Testing seven moments of five fermion modes

The c are fermion operators, and n = c†c. Does any state have these means?
  (a) ⟨n₁⟩ = 0.56, ⟨n₃⟩ = 0.56, ⟨n₅⟩ = 0.4, ⟨n₂n₃⟩ = 0.16, ⟨n₂n₅⟩ = 0.04, ⟨n₃n₅⟩ = 0.04, ⟨c†₂c†₃c₅c₄⟩ = 0.16
  (b) ⟨n₁⟩ = 0.84, ⟨n₃⟩ = 0.12, ⟨n₅⟩ = 0.24, ⟨n₂n₃⟩ = 0, ⟨n₂n₅⟩ = 0.02, ⟨n₃n₅⟩ = 0.02, ⟨c†₂c†₃c₅c₄⟩ = 0
  (c) ⟨n₁⟩ = 0.86, ⟨n₃⟩ = 0.48, ⟨n₅⟩ = 0.46, ⟨n₂n₃⟩ = 0.36, ⟨n₂n₅⟩ = 0.04, ⟨n₃n₅⟩ = 0.12, ⟨c†₂c†₃c₅c₄⟩ = 0.32
  (d) ⟨n₁⟩ = 0.3, ⟨n₃⟩ = 0.2, ⟨n₅⟩ = 0.55, ⟨n₂n₃⟩ = 0.05, ⟨n₂n₅⟩ = 0.45, ⟨n₃n₅⟩ = 0.05, ⟨c†₂c†₃c₅c₄⟩ = −0.05

(a) For A = x₁·n₁c₅ + x₂·n₃c₄ + x₃·c†₅c₃c₂ with real x, every state has ⟨A†A + AA†⟩ = xᵀMx ≥ 0 (the T2 condition). Here Mᵢⱼ is the real part of ⟨Oᵢ†Oⱼ + OⱼOᵢ†⟩, for the operators O in A. The given means are real, so the adjoint of each operator has the same mean:
  M₁₁ = ⟨n₁⟩; M₁₂ = 0; M₁₃ = 0
  M₂₂ = ⟨n₃⟩; M₂₃ = −⟨c†₂c†₃c₅c₄⟩
  M₃₃ = ⟨n₅⟩ + ⟨n₂n₃⟩ − ⟨n₂n₅⟩ − ⟨n₃n₅⟩
With the given numbers, M = [[0.56, 0, 0], [0, 0.56, −0.16], [0, −0.16, 0.48]]. No principal 2 × 2 minor is negative. Completing squares,
  25xᵀMx = 14x₁² + (4/3)(−x₂ + 3x₃)² + (38/3)x₂².

No square has a negative coefficient, which proves nothing by itself. But the means are those of 3|10100⟩ − |10010⟩ + 2|10001⟩ + 2|01100⟩ + |01010⟩ + |01001⟩ + |00101⟩ + 2|00011⟩ (created in the order of the modes), of squared norm 25.

(b) With the given numbers, M = [[0.84, 0, 0], [0, 0.12, 0], [0, 0, 0.2]]. Completing squares,
  25xᵀMx = 21x₁² + 3x₂² + 5x₃².

The means pass, and are those of 4|11000⟩ + |10100⟩ + 4|10010⟩ + 3|10001⟩ + |01010⟩ + |01001⟩ − 2|00110⟩ + |00101⟩ + |00011⟩, of squared norm 50.

(c) With the given numbers, M = [[0.86, 0, 0], [0, 0.48, −0.32], [0, −0.32, 0.66]]. Completing squares,
  50xᵀMx = 43x₁² + (8/3)(3x₂ − 2x₃)² + (67/3)x₃².

The means pass, and are those of 4|11100⟩ + 3|11010⟩ + |10110⟩ + |10101⟩ + 4|10011⟩ + |01110⟩ + |01101⟩ − |01011⟩ − 2|00111⟩, of squared norm 50.

(d) With the given numbers, M = [[0.3, 0, 0], [0, 0.2, 0.05], [0, 0.05, 0.1]]. Completing squares,
  20xᵀMx = 6x₁² + (1/2)(x₂ + 2x₃)² + (7/2)x₂².

The means pass, and are those of −2|11000⟩ + |10100⟩ + |10010⟩ − |01100⟩ + |01010⟩ + 3|01001⟩ + |00110⟩ + |00101⟩ + |00011⟩, of squared norm 20.